Three quarks of masses 3, 5 and 8 with a Coulomb strength of 0.4

In the 3D continuum (ħ = 1), with no exchange symmetry imposed, H = p₁²/6 + p₂²/10 + p₃²/16 + Σ (rᵢⱼ − 0.4/rᵢⱼ). Bound the lowest energy E at zero total momentum.

Final and intermediate bounds are rounded outwards (lower ones down, upper ones up), with their coefficients rounded in the safe direction. Gaps come from the printed numbers.

1. Sharing the kinetic energy. Each of these momenta is conjugate to its pair's separation, and is squared using p₁ + p₂ + p₃ = 0:
k₁₂ = 0.6p₁ − 0.4p₂, k₁₂² = 0.6p₁² + 0.4p₂² − 0.24p₃²
k₁₃ = 2p₁/3 − p₃/3, k₁₃² = 2p₁²/3 − 2p₂²/9 + p₃²/3
k₂₃ = 0.6p₂ − 0.4p₃, k₂₃² = −0.24p₁² + 0.6p₂² + 0.4p₃²
The kinetic energy is at least 0.154k₁₂² + 0.154k₁₃² + 0.12k₂₃², term by term:
p₁²: 0.6·0.154 + (2/3)·0.154 − 0.24·0.12 ≤ 1/6
p₂²: 0.4·0.154 − (2/9)·0.154 + 0.6·0.12 ≤ 0.1
p₃²: −0.24·0.154 + (1/3)·0.154 + 0.4·0.12 ≤ 1/16

2. The pairs. H is at least the sum of three pair Hamiltonians, each its ak² plus its potential. If φu > 0 and Q = r(h − ε)(φu)/φ ≥ 0, then h ≥ ε, by Barta's inequality. The polynomial u is the series solution of Q = 0, cut off and rounded down.
As 0.154 ≥ 1/6.50, pairs 12 and 13 are each at least h/6.50, with h = −∇² − 2.6/r + 6.50r.
ε = 3.12, φ = exp(−3.6r): Q = −ru″ − (2 − 7.2r)u′ + (4.6 − 16.08r + 6.5r²)u.
Then u = 1 + 2.3r + 1.843r² gives Q ≥ 0.002r + 4.533r² − 14.686r³ + 11.979r⁴ ≥ 0, as 14.686² ≤ 4·4.533·11.979.
As 0.12 ≥ 1/8.34, pair 23 is at least h/8.34, with h = −∇² − 3.336/r + 8.34r.
ε = 2.44, φ = exp(−4.1r): Q = −ru″ − (2 − 8.2r)u′ + (4.864 − 19.25r + 8.34r²)u.
Then u = 1 + 2.43r + 2.08r² gives Q ≥ 0.004 + 0.01552r + 5.791r² − 19.78r³ + 17.34r⁴ ≥ 0, as 19.78² ≤ 4·5.791·17.34.
So E ≥ 3.12/6.50 + 3.12/6.50 + 2.44/8.34 ≥ 1.252.

3. A Gaussian. Take ψ = exp(−(2r₁₂² + 3r₁₃² + 4r₂₃²)/2), and read its coefficients as conductances, with Laplacian
L = [5, −2, −3; −2, 6, −4; −3, −4, 7].
With node 3 grounded, its inverse is [6, 2; 2, 5]/26.
The resistances Rᵢⱼ are 7 (12), 6 (13) and 5 (23), over 26. Each component of rᵢⱼ has the variance Rᵢⱼ/2, so ⟨r⟩ = 2√(R/π) and ⟨1/r⟩ = 2/√(πR), while ⟨pᵢ²⟩ = 3Lᵢᵢ/2. The kinetic energy is (3/4)(5/3 + 6/5 + 7/8) = 2.80625, Σ⟨1/r⟩ = 2√(26/π)·(1/√7 + 1/√6 + 1/√5) ≥ 7.0966, and Σ⟨r⟩ = 2(√7 + √6 + √5)/√(26π) ≤ 1.6224.

4. The upper bound. Stretching that state by t gives ⟨H⟩ ≤ 2.8063/t² + 1.6224t − 2.8386/t. At t = 1.14, E ≤ 1.519.

Result: 1.252 ≤ E ≤ 1.519. The gap is 12.4% of the trial state's kinetic energy, 2.80625/1.14² ≈ 2.16. Exact pair levels, which guided each ε, would give 1.353, and a basis of Gaussians gives 1.410 (both uncertified).

Second case. With no exchange symmetry imposed, H = p₁²/6 + p₂²/10 + p₃²/16 + Σ (rᵢⱼ − 0.6/rᵢⱼ).

1. Sharing the kinetic energy. As in the last case.

2. The pairs.
As 0.154 ≥ 1/6.50, pairs 12 and 13 are each at least h/6.50, with h = −∇² − 3.9/r + 6.50r.
ε = 0.08, φ = exp(−4r): Q = −ru″ − (2 − 8r)u′ + (4.1 − 16.08r + 6.5r²)u.
Then u = 1 + 2.05r + 1.45r² gives Q ≥ 0.025r + 2.681r² − 9.991r³ + 9.425r⁴ ≥ 0, as 9.991² ≤ 4·2.681·9.425.
As 0.12 ≥ 1/8.34, pair 23 is at least h/8.34, with h = −∇² − 5.004/r + 8.34r.
ε = −2.17, φ = exp(−4.6r): Q = −ru″ − (2 − 9.2r)u′ + (4.196 − 18.99r + 8.34r²)u.
Then u = 1 + 2.09r + 1.50r² gives Q ≥ 0.016 + 0.00764r + 2.544r² − 11.06r³ + 12.51r⁴ ≥ 0, as 11.06² ≤ 4·2.544·12.51.
So E ≥ 0.08/6.50 + 0.08/6.50 − 2.17/8.34 ≥ −0.236.

3. A Gaussian. Take ψ = exp(−(3r₁₂² + 4r₁₃² + 6r₂₃²)/2), and read its coefficients as conductances, with Laplacian
L = [7, −3, −4; −3, 9, −6; −4, −6, 10].
With node 3 grounded, its inverse is [9, 3; 3, 7]/54.
The resistances Rᵢⱼ are 10 (12), 9 (13) and 7 (23), over 54. The kinetic energy is (3/4)(7/3 + 9/5 + 10/8) = 4.0375, Σ⟨1/r⟩ = 2√(54/π)·(1/√10 + 1/√9 + 1/√7) ≥ 8.5200, and Σ⟨r⟩ = 2(√10 + √9 + √7)/√(54π) ≤ 1.3525.

4. The upper bound. Stretching that state by t gives ⟨H⟩ ≤ 4.0375/t² + 1.3525t − 5.112/t. At t = 1.16, E ≤ 0.163.

Result: −0.236 ≤ E ≤ 0.163. The gap is 13.3% of the trial state's kinetic energy, 4.0375/1.16² ≈ 3.00. Exact pair levels would give −0.160, and a basis of Gaussians gives −0.051 (both uncertified).